⁸²Ge in the f5/2–p3/2–p1/2–g9/2 shell model with a surface delta force, spin 2

⁸²Ge is modelled as four protons outside an inert ⁷⁸Ni core, in the finite basis of the orbits 0f5/2, 1p3/2, 1p1/2 and 0g9/2 at ε = 0, 1.1, 2.5 and 4 MeV. They interact only through the surface delta force −4πA δ(Ω₁₂), with all radial integrals set to 1 and A = 0.2 MeV. Bound E, the lowest of the 85 levels with spin I = 2 and either parity.

Bounds are rounded outwards (lower ones down, upper ones up). Gaps come from the printed numbers, and each set of other percentages is rounded to sum to 100%, counting any unlisted rest.

Some diagonal elements of the interaction V, in MeV:
f5/2–f5/2, J = 0, 2, 4: −0.60, −0.14, −0.06
f5/2–p3/2, J = 1…4: 0, −0.07, 0, −0.23
f5/2–p1/2, J = 2, 3: −0.24, 0
p3/2–p3/2, J = 0, 2: −0.40, −0.08
p3/2–p1/2, J = 1, 2: 0, −0.16
p1/2–p1/2, J = 0: −0.20
Between J = 0 pairs in f5/2, p3/2, p1/2, g9/2, V ≈ [−0.60, −0.49, −0.35, −0.77; −0.49, −0.40, −0.28, −0.63; −0.35, −0.28, −0.20, −0.45; −0.77, −0.63, −0.45, −1.00].

Average over all determinants of (f5/2)⁴. Pair counts times means of the unrounded V are 6·(−0.120) for f5/2–f5/2. With Σε = 0, this centroid, taken without regard to spin, is −0.72.

H is the sum over 6 pairs of V + (ε₁ + ε₂)/3, whose lowest eigenvalues are at least −1.260 (J = 0⁺), −0.320 (J = 2⁺), −0.119 (J = 4⁺) and 0.184 (J = 4⁺). So E ≥ 6·(−1.260) ≥ −7.56. By Yang's bound one pair state holds at most 4·20/(2·22) = 20/11 pairs, so filling the multiplets gives E ≥ (20/11)·(−1.260) + (46/11)·(−0.320) ≥ −3.63.

Minimizing ⟨H⟩ over two-body density matrices that obey necessary conditions gives a lower bound. Coupled to good angular momentum, the matrix has 65 entries, with ⟨I²⟩ = 6 (which fixes the spin only on average). D, Q and G require ⟨O†O⟩ ≥ 0 for O = aa, a†a† and a†a, and T1 and T2 require ⟨O†O + OO†⟩ ≥ 0 for a†a†a† and a†a†a, in blocks labelled by the rank and parity of O. Where a row's optimum clearly violates a block not yet imposed, one is named.
conditions | blocks, largest size | E ≥ | gap | violated eigenvalue | time
D | 13, 6 | −3.72 | 128% | G(1⁺): −0.57 | 40 ms
DQ | 26, 6 | −3.72 | 128% | G(1⁺): −0.57 | 50 ms
DG | 29, 9 | −1.47 | 25% | T2(1/2⁻): −0.058 | 0.1 s
DQG | 42, 9 | −1.47 | 25% | T2(1/2⁻): −0.058 | 0.1 s
+T1 | 63, 16 | −1.47 | 25% | T2(1/2⁻): −0.052 | 0.2 s
+T2 | 88, 50 | −1.39 | 22% | – | 1 s
From above, diagonalization in the better parity sector (317 states, 30 ms) gives −0.91. So −1.39 ≤ E ≤ −0.91 MeV, with the lower bound from the +T2 row, whose own certificate isn't printed. Gaps to that upper bound are shares of 2.20 MeV, the depth of V's lowest eigenvalue.

In the trial state, the DQG certificate's squares make up its gap of 0.56 MeV (G 98%, D 2%). Of its 16 G blocks, these matter most. Listed, from unrounded values, are the lowest eigenvalue at the DQ optimum, the MeV lost if the block is dropped, its squares' value in the trial state, and the main transitions in its leading square.
block | eigenvalue | loss | value | transitions
(1⁺) | −0.57 | 0.44 | 0.05 | 93% g9/2→g9/2, 5% p3/2→f5/2
(3⁺) | −0.53 | 0.19 | 0.42 | 93% g9/2→g9/2, 5% f5/2→f5/2
(2⁻) | −0.21 | 0.036 | 0.01 | 99% g9/2→f5/2
(2⁺) | −0.43 | 0.012 | 0.03 | 44% p1/2→p3/2, 32% p3/2→f5/2, 12% p1/2→f5/2

The orbits' occupations (uncertified), and the number of pairs in the fullest J = 0 state:
optimum | f5/2 | p3/2 | p1/2 | g9/2 | pairs
DQ | 2.38 | 0.72 | 0.17 | 0.73 | 4.40
DQG | 3.73 | 0.20 | 0.03 | 0.05 | 1.23
+T1 | 3.72 | 0.20 | 0.03 | 0.05 | 1.23
+T2 | 3.77 | 0.17 | 0.02 | 0.04 | 1.10
diagonalization | 3.88 | 0.07 | 0.03 | 0.02 | 0.35

The lowest level of each of these spins, with the same H, has these two lower bounds and upper bound:
I | DQG | +T2 | E ≤
0 | −1.60 | −1.58 | −1.57
2 | −1.47 | −1.39 | −0.91
4 | −1.10 | −0.87 | −0.80
6 | −0.24 | 0.31 | 0.38
8 | 1.43 | 2.01 | 3.30
10 | 3.62 | 4.19 | 4.27
Above the I = 0 level, I = 2 lies at 0.18 to 0.67, I = 4 lies at 0.70 to 0.78 and I = 6 lies at 1.88 to 1.96 MeV, and I = 8 and 10 lie above it too. A mixture of the I = 0 and 4 trial states has the same ⟨I²⟩ as I = 2 and an energy of at most −1.33, so no further positivity condition could lift that spin's bound above that energy.